Handy–Bessis bounds for the potential −4/r − 4r⁴ + r⁶ (two dimensions, ℓ = 1)

A particle in two dimensions has H = p² + V(r), with V = −4/r − 4r⁴ + r⁶ and ħ = 2m = 1. Its angular momentum is ℓ = 1. Bound the lowest level of this sector, E₀.

Bounds, including derived ones, are rounded outwards (lower ones down, upper ones up). Widths and widening factors come from the printed numbers.

The reduced radial function u obeys −u″ + Uu = Eu, with U = 0.75r⁻² − 4r⁻¹ − 4r⁴ + r⁶, and vanishes at the origin like r^(3/2). The lowest state has no node, so μₜ = ∫rᵗ Gu dr, with G = r^(3/2), are the moments of a positive measure. For a test function Gh, (H − E)Gh = GR with
  R = −h″ − 3r⁻¹h′ + (r⁶ − 4r⁴ − 4r⁻¹ − E)h.
At E = E₀, ∫GRu dr = 0. Taking h = rᵗ gives
  μₜ₊₆ − 4μₜ₊₄ − Eμₜ − 4μₜ₋₁ − t(t + 2)μₜ₋₂ = 0
With μ₀ = 1, in terms of E, μ₁, μ₋₁, μ₂, μ₃, μ₄ and μ₅,
  μ₆ = E + 4μ₋₁ + 4μ₄
  μ₇ = 4 + Eμ₁ + 3μ₋₁ + 4μ₅
  μ₈ = 8 + 4E + 4μ₁ + 16μ₋₁ + Eμ₂ + 16μ₄
  μ₉ = 16 + 15μ₁ + 4Eμ₁ + 12μ₋₁ + 4μ₂ + Eμ₃ + 16μ₅

Their Hankel matrix must be positive, also when weighted by r⁻¹. For instance,
  μ₄μ₆ − μ₅² = Eμ₄ + 4μ₄² + 4μ₄μ₋₁ − μ₅² ≥ 0
  μ₅μ₇ − μ₆² = −E² − 8Eμ₄ + 4μ₅ − 8Eμ₋₁ + Eμ₁μ₅ − 16μ₄² − 32μ₄μ₋₁ + 4μ₅² + 3μ₅μ₋₁ − 16μ₋₁² ≥ 0
Where that fails, some h has R > 0, which the integral above forbids at E₀. At E = −8,
  h = r⁴ − 6r³ + 12.6r² − 11.5r + 4.97
  h′ = 4r³ − 18r² + 25.2r − 11.5
  h″ = 12r² − 36r + 25.2
  R = r¹⁰ − 6r⁹ + 8.6r⁸ + 12.5r⁷ − 45.43r⁶ + 46r⁵ − 11.88r⁴ − 52r³ + 100.8r² − 52.4r − 15.04 + 14.62r⁻¹
R is positive for r > 0, with minimum 0.078 at r ≈ 1.53. As h > 0 too, the local energy E + R/h exceeds E, and E₀ > −8 (Barta).
At E = −5.6,
  h = r⁶ − 8.4r⁵ + 27r⁴ − 42r³ + 33.9r² − 13.8r + 0.49
  h′ = 6r⁵ − 42r⁴ + 108r³ − 126r² + 67.8r − 13.8
  h″ = 30r⁴ − 168r³ + 324r² − 252r + 67.8
  R = r¹² − 8.4r¹¹ + 23r¹⁰ − 8.4r⁹ − 74.1r⁸ + 154.2r⁷ − 129.51r⁶ + 4.16r⁵ + 134.84r⁴ − 49.2r³ − 290.16r² + 417.12r − 213.256 + 39.44r⁻¹
R is positive for r > 0, with minimum 0.029 at r ≈ 1.20. Here h changes sign at r ≈ 0.0391 and 2.26. Kept only where h < 0, so that hR < 0, the test function is a trial state of energy below E, so E₀ < −5.6.
The table has the best bounds found as more moments are used, each with an exactly checked h. Diagonalization guides the search for E. The interval's width is relative to the first excitation energy in this sector, E₁ − E₀ ≈ 7.36.

moments up to | matrix size | E₀ | width | seconds
r⁶ | 4 | none | — | 0.02
r⁸ | 5 | ≥ −15.6 | — | 0.04
r¹⁰ | 6 | [−7.7, −2.8] | 0.67 | 0.05
r¹² | 7 | [−7.6, −5.8] | 0.24 | 0.05
r¹⁴ | 8 | [−6.63, −5.8] | 0.11 | 0.07
r¹⁶ | 9 | [−6.52, −6.27] | 0.034 | 0.08
r²⁰ | 11 | [−6.396, −6.367] | 0.0039 | 0.1
r²⁴ | 13 | [−6.3876, −6.3851] | 3.4×10⁻⁴ | 0.2
r²⁸ | 15 | [−6.38711, −6.38692] | 2.6×10⁻⁵ | 0.3
r³² | 17 | [−6.387036, −6.387020] | 2.2×10⁻⁶ | 0.4
r⁴⁰ | 21 | [−6.38702561, −6.38702553] | 1.1×10⁻⁸ | 1

With moments up to r¹⁴: leaving out the matrix weighted by r⁻¹ widens the interval to [−7.7, −5.0], by a factor of 3.3. Any positive factor may multiply both the measure and the test function, which changes the recursion. With moments up to r¹⁴, and factors scaled to the diagonalized state's size:

factor | E₀ | width
exp(−0.6r) | [−6.85, −5.96] | 0.12
exp(−1.5r) | [−7.2, −6.09] | 0.15
exp(−4r) | [−7.2, −4.7] | 0.34
exp(−0.2r²) | [−6.77, −6.08] | 0.094
exp(−0.5r²) | [−6.79, −6.21] | 0.079
exp(−1.3r²) | [−6.76, −6.08] | 0.092

With the factor exp(−0.5r²),
  R = −h″ + (2r − 3r⁻¹)h′ + (r⁶ − 4r⁴ − r² + 4 − 4r⁻¹ − E)h
  μₜ₊₆ − 4μₜ₊₄ − μₜ₊₂ + [2(t + 2) − E]μₜ − 4μₜ₋₁ − t(t + 2)μₜ₋₂ = 0
At E = −7,
  h = r⁶ − 7r⁵ + 19r⁴ − 26.5r³ + 21.4r² − 9.6r + 2.64
  h′ = 6r⁵ − 35r⁴ + 76r³ − 79.5r² + 42.8r − 9.6
  h″ = 30r⁴ − 140r³ + 228r² − 159r + 42.8
  R = r¹² − 7r¹¹ + 15r¹⁰ + 1.5r⁹ − 55.6r⁸ + 103.4r⁷ − 78.96r⁶ − 86.1r⁵ + 309.04r⁴ − 271.9r³ − 31.64r² + 187.1r − 103.76 + 18.24r⁻¹
R is positive for r > 0, with minimum 0.052 at r ≈ 1.58. Also h > 0, so E₀ > −7.
At E = −6.1,
  h = r⁸ − 10r⁷ + 41r⁶ − 90r⁵ + 116.7r⁴ − 92.3r³ + 42.8r² − 10.64r + 0.15
  h′ = 8r⁷ − 70r⁶ + 246r⁵ − 450r⁴ + 466.8r³ − 276.9r² + 85.6r − 10.64
  h″ = 56r⁶ − 420r⁵ + 1230r⁴ − 1800r³ + 1400.4r² − 553.8r + 85.6
  R = r¹⁴ − 10r¹³ + 37r¹² − 50r¹¹ − 48.3r¹⁰ + 277.7r⁹ − 438.9r⁸ + 203.56r⁷ + 578.35r⁶ − 1208.14r⁵ + 460.87r⁴ + 1207.81r³ − 1828.27r² + 1084.556r − 298.325 + 31.32r⁻¹
R is positive for r > 0, with minimum 0.091 at r ≈ 1.38. Here h changes sign at r ≈ 0.0150 and 2.35, so E₀ < −6.1.

moments up to | E₀ with this factor | width | seconds
r⁶ | none | — | 0.02
r⁸ | [−10.0, −2.3] | 1.0 | 0.05
r¹⁰ | [−8.5, −4.1] | 0.60 | 0.04
r¹² | [−6.79, −5.0] | 0.24 | 0.04
r¹⁴ | [−6.79, −6.21] | 0.079 | 0.06
r¹⁶ | [−6.48, −6.28] | 0.027 | 0.08
r²⁰ | [−6.402, −6.3824] | 0.0027 | 0.1
r²⁴ | [−6.3881, −6.38653] | 2.1×10⁻⁴ | 0.3
r²⁸ | [−6.387065, −6.38694] | 1.7×10⁻⁵ | 0.3
r³² | [−6.3870273, −6.387019] | 1.1×10⁻⁶ | 0.4
r⁴⁰ | [−6.38702558, −6.38702554] | 5.4×10⁻⁹ | 0.9

E₀ is concave in the coefficient of r⁴ in V, with slope ⟨r⁴⟩. The same method gives E₀ ≥ −6.6821685 at −4.06 and E₀ ≥ −6.1044893 at −3.94. The chords to E₀ ≤ −6.38702554 at −4 put ⟨r⁴⟩ in [4.70, 4.92], and diagonalization gives 4.81.

Perturbation theory about the Coulomb potential −12/r, whose lowest state is r^(3/2) exp(−4r), multiplies that state by 1 + h₁ + h₂ + …, with
  h₁ = (9175040r + 253575r² + 270480r³ + 270480r⁴ + 247296r⁵ − 80640r⁶ − 61440r⁷)/3440640
Its partial sums, of the terms as rounded, compare with the best bounds on E₀ as follows.

order | energy term | sum | (sum − nearer bound)/(E₁ − E₀)
0 and 1 | 58291/12288 ≈ 4.744 | 4.744 | 1.5
2 | ≈ −8.496 | −3.752 | 0.36
3 | ≈ −1.765 | −5.517 | 0.12
4 | ≈ −46.646 | −52.163 | −6.2
5 | ≈ 18959.943 | 18907.780 | 2600

Let E* be the lowest level for ℓ = 2. With test functions r^(5/2) exp(−0.5r²) h,
  R = −h″ + (2r − 5r⁻¹)h′ + (r⁶ − 4r⁴ − r² + 6 − 4r⁻¹ − E)h
  μₜ₊₆ − 4μₜ₊₄ − μₜ₊₂ + [2(t + 3) − E]μₜ − 4μₜ₋₁ − t(t + 4)μₜ₋₂ = 0
  μ₆ = −6 + E + 4μ₋₁ + μ₂ + 4μ₄
  μ₇ = 4 − 8μ₁ + Eμ₁ + 5μ₋₁ + μ₃ + 4μ₅
  μ₈ = −12 + 4E + 4μ₁ + 16μ₋₁ − 6μ₂ + Eμ₂ + 17μ₄
At E = −6,
  h = r⁴ − 6.6r³ + 15r² − 14r + 5.43
  h′ = 4r³ − 19.8r² + 30r − 14
  h″ = 12r² − 39.6r + 30
  R = r¹⁰ − 6.6r⁹ + 11r⁸ + 12.4r⁷ − 55.57r⁶ + 62.6r⁵ − 16.72r⁴ − 108.8r³ + 228.97r² − 117.4r − 58.84 + 48.28r⁻¹
R is positive for r > 0, with minimum 0.091 at r ≈ 1.68. Also h > 0, so E* > −6.
At E = −3.4,
  h = r⁶ − 10r⁵ + 39r⁴ − 75.4r³ + 77r² − 40.8r + 8.2
  h′ = 6r⁵ − 50r⁴ + 156r³ − 226.2r² + 154r − 40.8
  h″ = 30r⁴ − 200r³ + 468r² − 452.4r + 154
  R = r¹² − 10r¹¹ + 35r¹⁰ − 35.4r⁹ − 80r⁸ + 270.8r⁷ − 317.4r⁶ + 40.6r⁵ + 548.8r⁴ − 826.36r³ + 77.2r² + 810.28r − 683.72 + 171.2r⁻¹
R is positive for r > 0, with minimum 0.16 at r ≈ 1.37. Here h changes sign at r ≈ 0.447 and 2.26, so E* < −3.4.
Moments up to r⁴⁰ put E* in [−4.49994202, −4.49994200], and E* − E₀ in [1.88708352, 1.88708358].